Twelve spin-polarized electrons on Haldane's sphere at 2l = 23 with V₁ repulsion

N = 12 spin-polarized electrons share the 24 orbitals of one Landau level on a sphere, a finite shell with l = 23/2. That is the value 2l = (7/3) N − 5 of Jain's ν = 3/7 state. With n_m the number of pairs of angular momentum 2l − m (m odd), and Haldane's pseudopotentials V_m as coefficients,
H = n₁.
Bound the ground-state energy E.

Bounds are rounded outwards (lower ones down, upper ones up), and the certificate's constant down. Gaps come from the printed numbers.

The 12 numbers n_m ≥ 0 sum to 66. Spread evenly over the pair states they give 10.76, the mean energy of all 2,704,156 states. The occupations 011100000111111000001110 of the L_z orbitals give E ≤ 6.93. An unrestricted determinant (0.2 s) gives E ≤ 6.36. The best vector in 61,108 occupation states (6 s) gives E ≤ 4.39. Gaps to the best upper bound are given as shares of the 6.37 gained below that mean.

Minimizing ⟨H⟩ over mean n_m, under conditions that every state obeys, bounds E from below. The rank-k density multipole has the square G_k = 12 + 2 Σ R_k(m) n_m ≥ 0, where the 6j symbol in R_k(m) = 24(−1)^m{23/2 23/2 23−m; 23/2 23/2 k} makes it a polynomial in x = (23 − m)(24 − m)/287.5 − 1: R₁ = x, R₂ = (1725 x² + 6 x − 575)/1144.
The G_k with k ≤ 4 leave the bound at the trivial 0.
With G₁, …, G₅ alone, the minimum 0.14 has n₁ ≈ 0.143, n₃ ≈ 28.34, n₉ ≈ 10.22, n₁₁ ≈ 19.16, n₁₉ ≈ 6.59 and n₂₁ ≈ 1.55, where R₅ ≈ −0.456, 0.130, −0.350, −0.200, −0.171, −0.702 and G₁ = G₂ = G₃ = G₄ = G₅ = 0. Dually, with rounded multipliers, every V_m ≥ 0.2764 + 0.7513 R₁ + 0.9529 R₂ + 0.7905 R₃ + 0.4172 R₄ + 0.1055 R₅, and Σ R_k n_m ≥ −6, so E ≥ 66·0.2764 − 6·3.0174 ≥ 0.13.
With G₁, …, G₁₀ alone, the minimum 0.15 has n₁ ≈ 0.151, n₃ ≈ 28.31, n₉ ≈ 10.58, n₁₁ ≈ 18.50, n₁₇ ≈ 2.35, n₁₉ ≈ 3.87 and n₂₃ ≈ 2.24, where R₁₀ ≈ −0.075, −0.346, 0.184, 0.048, 0.158, −0.422, 1.000 and G₁ = G₂ = G₃ = G₄ = G₅ = G₁₀ = 0. Dually, again with rounded multipliers, every V_m ≥ 0.2776 + 0.7523 R₁ + 0.9547 R₂ + 0.7919 R₃ + 0.4191 R₄ + 0.1096 R₅ + 0.0024 R₁₀, so E ≥ 66·0.2776 − 6·3.0300 ≥ 0.14.
Each row gives the bound, and the multipole that its minimum violates most, both from unrounded n_m.
conditions | E ≥ | gap | worst multipole | time
G_k, k ≤ 4 | 0.00 | 69% | G₁₁ = −31 | 1 ms
G_k, k ≤ 5 | 0.14 | 67% | G₁₁ = −7.4 | 2 ms
G_k, k ≤ 6 | 0.14 | 67% | G₁₁ = −7.4 | 3 ms
G_k, k ≤ 8 | 0.14 | 67% | G₁₁ = −14 | 4 ms
G_k, k ≤ 10 | 0.15 | 67% | G₁₁ = −15 | 4 ms
G_k, k ≤ 12 | 1.11 | 51% | G₁₃ = −5.8 | 6 ms
G_k, k ≤ 16 | 1.36 | 48% | all ≥ 0 | 8 ms

A rounded certificate for the full linear program subtracts
0.3509 G₁ + 0.3554 G₂ + 0.2226 G₃ + 0.0677 G₄ + 0.0133 G₉ + 0.0948 G₁₀ + 0.1583 G₁₁ + 0.1516 G₁₂ + 0.0696 G₁₃
from H, leaving the constant −17.8104 and pair energies ≥ 0.2904. So E ≥ 66·0.2904 − 17.8104 ≥ 1.35. The best trial state's excess of 3.04 over that sits, by unrounded values, in G₃ (17%), G₁₂ (15%), G₂ (14%), G₁₁ (13%), G₄ (13%) and G₁₀ (12%), with the other 16% in smaller terms. The unrounded certificate, which isn't printed, proves the stronger 1.36.

For cubic O, O†O + OO† has no three-body part, so it constrains the n_m too. Its positivity for O = a†a†a† (T1: 30 blocks up to 4×4, 60 ms) gives 2.99 (gap 22%). Adding O = a†a†a (T2: 34 blocks up to 12×12, 0.2 s) gives 4.04 (gap 5.5%). In all, 4.04 ≤ E ≤ 4.39, with the lower bound from the run with T2, whose own certificate isn't printed.

The mean n_m for m ≤ 19 at each optimum, and the structure factor from all the unrounded n_m (uncertified):
m | x | spread evenly | linear program | + T1, T2 | best trial
1 | 0.76 | 10.76 | 1.37 | 4.04 | 4.39
3 | 0.46 | 9.80 | 23.01 | 16.99 | 16.23
5 | 0.19 | 8.85 | 6.39 | 8.30 | 8.30
7 | −0.05 | 7.89 | 1.29 | 4.80 | 5.44
9 | −0.27 | 6.93 | 8.01 | 7.27 | 7.59
11 | −0.46 | 5.98 | 8.85 | 8.63 | 8.26
13 | −0.62 | 5.02 | 10.46 | 5.99 | 5.67
15 | −0.75 | 4.07 | 1.74 | 3.50 | 3.28
17 | −0.85 | 3.11 | 0 | 2.13 | 2.27
19 | −0.93 | 2.15 | 0 | 2.14 | 2.27
G_k/12 for k = 1, …, 12, linear program: 0, 0, 0, 0, 0.78, 3.40, 0.82, 1.15, 0, 0, 0, 0.
+ T1, T2: 0.00, 0.09, 0.19, 0.36, 0.93, 1.97, 1.02, 0.66, 0.45, 0.29, 0.17, 0.22.
Best trial: 0.00, 0.10, 0.19, 0.49, 0.84, 1.85, 1.02, 0.66, 0.46, 0.31, 0.22, 0.26.

With the same H and other fluxes:
2l | E ≥ | E ≤
21 | 5.66 | 6.03
22 | 4.83 | 5.43
23 | 4.04 | 4.39
24 | 3.29 | 3.98
The cusp E(22) + E(24) − 2E(23) lies between −0.66 and 1.33, which leaves its sign open.